A polyomino of 13 squares in the magnetic field B = 1.2

· ■ ■ ■ ■
■ ■ ■ ■ ■
■ ■ ■ · ·
■ · · · ·

These unit squares have the origin at the picture's lower left corner. Bound the lowest eigenvalue λ₁ of the continuum (−i∇ − A)², with curl A = B and hard walls.

Bounds, including that on |A|, are rounded outwards (lower ones down, upper ones up). Percentages come from the printed bounds.

The flux is 1.2×13/2π = 2.48 quanta. Take A = B(0.1x − 0.6y + 1.1, 0.4x − 0.1y − 0.6).

hull corner | A/B | squared
(5, 2) | (0.4, 1.2) | 1.6
(5, 4) | (−0.8, 1) | 1.64
(1, 4) | (−1.2, −0.6) | 1.8
(0, 3) | (−0.7, −0.9) | 1.3
(0, 0) | (1.1, −0.6) | 1.57
(1, 0) | (1.2, −0.2) | 1.48

So |A| ≤ 1.35B, and by the triangle inequality no √λₙ moves faster than 1.35 per unit of B. If the bound so carried for level n exceeds Ritz value n − 1, Lehmann–Goerisch restores tight lower bounds below n. Each step thus spends at least one level. At B = 0, where Lehmann–Goerisch starts the chain from Liu's bound on a higher level, 2.2232 ≤ λ₁ ≤ 2.2235. Each row carries one bound to the next field, checks it against the Ritz value below it, and encloses λ₁ there.

at the old B | new B | carried bound | Ritz | λ₁
λ₁₇ ≥ 22.65 | 0.18 | (√22.65 − 0.243)² ≥ 20.39 | λ₁₆ ≤ 20.28 | 2.227 to 2.229
λ₁₆ ≥ 20.17 | 0.21 | (√20.17 − 0.0405)² ≥ 19.80 | λ₁₅ ≤ 19.73 | 2.229 to 2.230
λ₁₅ ≥ 19.64 | 0.25 | (√19.64 − 0.054)² ≥ 19.16 | λ₁₄ ≤ 19.09 | 2.232 to 2.233
λ₁₄ ≥ 18.89 | 0.32 | (√18.89 − 0.0945)² ≥ 18.07 | λ₁₃ ≤ 17.99 | 2.237 to 2.238
λ₁₃ ≥ 17.90 | 0.46 | (√17.90 − 0.189)² ≥ 16.33 | λ₁₂ ≤ 16.17 | 2.253 to 2.254
λ₁₂ ≥ 16.09 | 0.56 | (√16.09 − 0.135)² ≥ 15.02 | λ₁₁ ≤ 14.96 | 2.267 to 2.268
λ₁₁ ≥ 14.90 | 0.7 | (√14.90 − 0.189)² ≥ 13.47 | λ₁₀ ≤ 13.37 | 2.292 to 2.293
λ₁₀ ≥ 13.33 | 0.78 | (√13.33 − 0.108)² ≥ 12.55 | λ₉ ≤ 12.48 | 2.308 to 2.310
λ₉ ≥ 12.41 | 0.81 | (√12.41 − 0.0405)² ≥ 12.12 | λ₈ ≤ 12.01 | 2.315 to 2.316
λ₈ ≥ 11.98 | 0.96 | (√11.98 − 0.2025)² ≥ 10.61 | λ₇ ≤ 10.52 | 2.352 to 2.353
λ₇ ≥ 10.47 | 1 | (√10.47 − 0.054)² ≥ 10.12 | λ₆ ≤ 10.01 | 2.363 to 2.364
λ₆ ≥ 9.932 | 1.2 | (√9.932 − 0.27)² ≥ 8.303 | λ₅ ≤ 7.784 | 2.42452 to 2.42482

After 12 steps with 1476 quintic functions (3.7 s), 2.42452 ≤ λ₁ ≤ 2.42482, a width of 0.15% of the magnetic shift, which is about 2.42482 − 2.2232 = 0.20162. Also 3.683 ≤ λ₂ ≤ 3.685 and 5.091 ≤ λ₃ ≤ 5.093. The Landau bound λ₁ ≥ B reaches 49% of λ₁, and the diamagnetic bound, which is the field-free 2.2232, reaches 92%. Uncertified, the field-free state has the position covariance C ≈ [0.555, 0.176; 0.176, 0.299], so its shift B² det C/tr C ≈ 0.228 in the best linear gauge is 1.13 times the true one.